The best shape of cluster for the t–J model on the tetrahelix at n = 1/4

Spin-½ electrons move on an infinite one-dimensional lattice, and the operators c are projected so that no site is doubly occupied. The bonds are of three types:
  α (first neighbours): j–(j+1), with t = 1, J = 0.2
  β (second neighbours): j–(j+2), with t = 1, J = 0.2
  γ (third neighbours): j–(j+3), with t = 0.5, J = 0.05
Each site has six bonds.

  H = Σ_bonds [−t T_ij + J(S_i·S_j − (1/4) n_i n_j)],

with T_ij = Σ_σ (c†_iσ c_jσ + h.c.), n_i = n_i↑ + n_i↓ and S_i the spin at i. There are n = 1/4 electrons per site, and e is the ground-state energy per site.

Which of these clusters of seven sites gives the highest lower bound on e?
  (a) 0 1 4 7 10 13 15
  (b) 0 1 4 6 9 12 14
  (c) 0 2 3 6 7 10 13
  (d) 0 1 3 5 6 9 12
  (e) 0 2 3 5 7 8 11
  (f) 0 2 3 4 6 8 10
  (g) 0 1 2 3 4 6 7
  (h) 0 1 2 3 4 5 7
  (i) 0 1 2 3 4 5 6

Bounds are rounded outwards (lower ones down, upper ones up). Gaps come from the printed numbers.

Averaging a ground state over the lattice's symmetries keeps its energy and gives equivalent terms equal means. So if a cluster operator h has the same total coefficient, for each type of term, as one cell of H − μ Σ n_i, then e − 0.25μ = ⟨h⟩, which is at least the lowest level λ of h over all sectors of particle number and Sᶻ. Each bound has its own best μ, and a cluster's means refer to a mixture of the lowest states of h with the right density. A cell has one α bond, one β bond and one γ bond, so with the sites numbered as listed, equal weights are:
cluster | bonds | shape | weight of a bond (α, β, γ) | of a site
(a) | α 12, β 67, γ 23 34 45 56 | path | 1, 1, 1/4 | 1/7
(b) | α 12, β 34 67, γ 23 45 56 | path | 1, 1/2, 1/3 | 1/7
(c) | α 23 45, β 12, γ 13 34 56 67 | triangle, four dangling sites | 1/2, 1, 1/4 | 1/7
(d) | α 12 45, β 23 34, γ 13 35 56 67 | two triangles, two dangling sites | 1/2, 1/2, 1/4 | 1/7
(e) | α 23 56, β 12 34 45, γ 13 24 46 67 | three triangles, one dangling site | 1/2, 1/3, 1/4 | 1/7
(f) | α 23 34, β 12 24 45 56 67, γ 13 35 | three triangles, two dangling sites | 1/2, 1/5, 1/2 | 1/7
(g) | α 12 23 34 45 67, β 13 24 35 56, γ 14 25 46 57 | nine triangles | 1/5, 1/4, 1/4 | 1/7
(h) | α 12 23 34 45 56, β 13 24 35 46 67, γ 14 25 36 57 | eleven triangles | 1/5, 1/5, 1/4 | 1/7
(i) | α 12 23 34 45 56 67, β 13 24 35 46 57, γ 14 25 36 47 | 13 triangles | 1/6, 1/5, 1/4 | 1/7

Upper bounds come from trial states. Uncorrelated sites, filled at random, have energy −9/1280. A Fermi sea with one fixed spin direction on each site (a net spin of 0.12 per site) gives e ≤ −0.8434. Matrix-product states of bond dimension 16, 40 and 100 give e ≤ −0.9870, −0.9909 and −0.9916. A gap is the distance from a lower bound to −0.9916, relative to the energy −9/1280 + 0.9916 ≈ 0.9846 gained over the uncorrelated sites.

Each bound is at its best μ. N lists the particle numbers in one optimal mixture, with uncertified probabilities.
cluster | equal weights | optimized weights | gap | N | seconds
(a) | −1.7639 | −1.2241 | 24% | 1 (0.25), 2 (0.75) | 0.2
(b) | −1.4314 | −1.2050 | 22% | 1 (0.25), 2 (0.75) | 0.2
(c) | −1.5698 | −1.1857 | 20% | 1 (0.252), 2 (0.746), others (0.002) | 0.3
(d) | −1.3781 | −1.1525 | 16% | 1 (0.26), 2 (0.73), 3 (0.01) | 0.3
(e) | −1.2948 | −1.1455 | 16% | 1 (0.25), 2 (0.75) | 0.3
(f) | −1.2764 | −1.1312 | 14% | 1 (0.25), 2 (0.75) | 0.3
(g) | −1.1545 | −1.0995 | 11% | 1 (0.25), 2 (0.75) | 0.5
(h) | −1.1438 | −1.0956 | 11% | 1 (0.25), 2 (0.75) | 0.7
(i) | −1.1229 | −1.0934 | 10% | 1 (0.25), 2 (0.75) | 0.3

Cluster (i) is best either way. Here a cluster with more bonds always gives the better optimized bound. Reweighting helps (a) most, by 0.5398.

The weights of (a), at μ = −4.71, round to
  h = −T_12 − T_67 − 0.11 T_23 − 0.14 T_34 − 0.14 T_45 − 0.11 T_56 + 0.2 S_1·S_2 + 0.2 S_6·S_7 + 0.01 S_2·S_3 + 0.01 S_3·S_4 + 0.01 S_4·S_5 + 0.02 S_5·S_6 − 0.05 n_1 n_2 − 0.05 n_6 n_7 − 0.0025 n_2 n_3 − 0.01 n_5 n_6 + 0.98 n_1 + 1.08 n_2 + 0.19 n_3 + 0.21 n_4 + 0.19 n_5 + 1.08 n_6 + 0.98 n_7.
With 0, 1, 2, … electrons the lowest levels are about 0.000, −0.045, −0.047, 0.02, 0.22, 0.62, 2.45, 4.29. The proved minimum gives e ≥ −0.0474 − 4.71 × 0.25 = −1.2249. A separate certificate, not shown, has less rounded coefficients, and its own minimum over all particle numbers gives −1.2241.

The weights of (h), at μ = −3.413, round to
  h = −0.108 T_12 − 0.548 T_23 + 0.203 T_34 − 0.414 T_45 − 0.133 T_56 − 0.426 T_13 − 0.278 T_24 − 0.184 T_35 − 0.171 T_46 + 0.059 T_67 − 0.121 T_14 + 0.309 T_25 − 0.042 T_36 − 0.646 T_57 + 0.067 S_1·S_2 + 0.064 S_2·S_3 − 0.623 S_3·S_4 + 0.279 S_4·S_5 + 0.413 S_5·S_6 − 0.125 S_1·S_3 + 0.497 S_2·S_4 + 0.438 S_3·S_5 − 0.483 S_4·S_6 − 0.127 S_6·S_7 − 0.101 S_1·S_4 + 0.061 S_2·S_5 − 0.028 S_3·S_6 + 0.118 S_5·S_7 − 0.191 n_1 n_2 − 0.696 n_2 n_3 + 0.541 n_3 n_4 + 0.013 n_4 n_5 + 0.283 n_5 n_6 − 0.675 n_1 n_3 + 0.189 n_2 n_4 + 0.751 n_3 n_5 − 0.352 n_4 n_6 + 0.037 n_6 n_7 − 0.1085 n_1 n_4 + 0.838 n_2 n_5 + 0.292 n_3 n_6 − 1.034 n_5 n_7 + 0.567 n_1 + 0.464 n_2 + 0.589 n_3 + 0.411 n_4 + 0.722 n_5 + 0.105 n_6 + 0.555 n_7.
The levels are about 0.00, −0.242, −0.242, −0.242, −0.14, 0.12, 0.71, 2.18. The proved minimum gives e ≥ −0.2425 − 3.413 × 0.25 ≥ −1.0958. A separate certificate with less rounded coefficients gives −1.0956.

For (i), at μ = −3.42, h is the sum over rows of the coefficient times the average of the operators.
operators | equal share | mean at equal shares (uncertified) | optimized coefficient, rounded
T_ij on α bonds, total −1:
  T_12, T_67 | 1/3 | 0.37 | 0.12
  T_23, T_56 | 1/3 | 0.46 | −0.46
  T_34, T_45 | 1/3 | 0.50 | −0.66
T_ij on β bonds, total −1:
  T_13, T_57 | 2/5 | 0.41 | −0.06
  T_24, T_46 | 2/5 | 0.47 | −0.84
  T_35 | 1/5 | 0.49 | −0.1
T_ij on γ bonds, total −0.5:
  T_14, T_47 | 1/2 | 0.40 | −0.95
  T_25, T_36 | 1/2 | 0.44 | 0.45
S_i·S_j on α bonds, total 0.2:
  S_1·S_2, S_6·S_7 | 1/3 | −0.01 | 0.4
  S_2·S_3, S_5·S_6 | 1/3 | −0.03 | −0.09
  S_3·S_4, S_4·S_5 | 1/3 | −0.05 | −0.11
n_i n_j on α bonds, total −0.05:
  n_1 n_2, n_6 n_7 | 1/3 | 0.01 | 0.62
  n_2 n_3, n_5 n_6 | 1/3 | 0.04 | −0.78
  n_3 n_4, n_4 n_5 | 1/3 | 0.06 | 0.11
S_i·S_j on β bonds, total 0.2:
  S_1·S_3, S_5·S_7 | 2/5 | −0.02 | −0.32
  S_2·S_4, S_4·S_6 | 2/5 | −0.03 | 0.29
  S_3·S_5 | 1/5 | −0.04 | 0.23
n_i n_j on β bonds, total −0.05:
  n_1 n_3, n_5 n_7 | 2/5 | 0.02 | −0.16
  n_2 n_4, n_4 n_6 | 2/5 | 0.04 | −0.12
  n_3 n_5 | 1/5 | 0.05 | 0.23
S_i·S_j on γ bonds, total 0.05:
  S_1·S_4, S_4·S_7 | 1/2 | −0.02 | −0.5
  S_2·S_5, S_3·S_6 | 1/2 | −0.03 | 0.55
n_i n_j on γ bonds, total −0.0125:
  n_1 n_4, n_4 n_7 | 1/2 | 0.03 | −1.4225
  n_2 n_5, n_3 n_6 | 1/2 | 0.04 | 1.41
n_i, total 3.42:
  n_1, n_7 | 2/7 | 0.17 | 0.68
  n_2, n_6 | 2/7 | 0.24 | 0.42
  n_3, n_5 | 2/7 | 0.30 | 0.49
  n_4 | 1/7 | 0.33 | 1.83
The levels are about 0.00, −0.238, −0.240, −0.16, 0.03, 0.41, 1.39, 2.61. The proved minimum gives e ≥ −0.2396 − 3.42 × 0.25 = −1.0946. A separate certificate with less rounded coefficients gives −1.0934. Equal weights let ⟨n_4⟩ exceed ⟨n_1⟩ by 0.16, and the optimum brings both to about 0.25.

The gap 0.1018 of (i) splits among the terms of H by the difference of their uncertified means:
term | coefficient per site | mean in the bound | in the best trial state | part of the gap
T_ij on α bonds | −1 | 0.437 | 0.426 | 0.011
T_ij on β bonds | −1 | 0.433 | 0.389 | 0.044
T_ij on γ bonds | −0.5 | 0.419 | 0.327 | 0.046
Six smaller terms, not listed, make up 0.001.

Two shapes can share H, each adding its own λ. Pairing (i) with (a), (b), (c), (d), (e), (f), (g) or (h) gains nothing at this precision.

Result: −1.0934 ≤ e ≤ −0.9916, a gap of 10%. The lower bound comes from the separate certificate for cluster (i). The best mean-field energy found, −0.8434, is too high by 0.1482 to 0.2500.

With J tripled, the optimized bounds become (a) −1.2255, (b) −1.2079, (c) −1.1917, (d) −1.1645, (e) −1.1587, (f) −1.1482, (g) −1.1269, (h) −1.1245 and (i) −1.1230, so the lead is unchanged.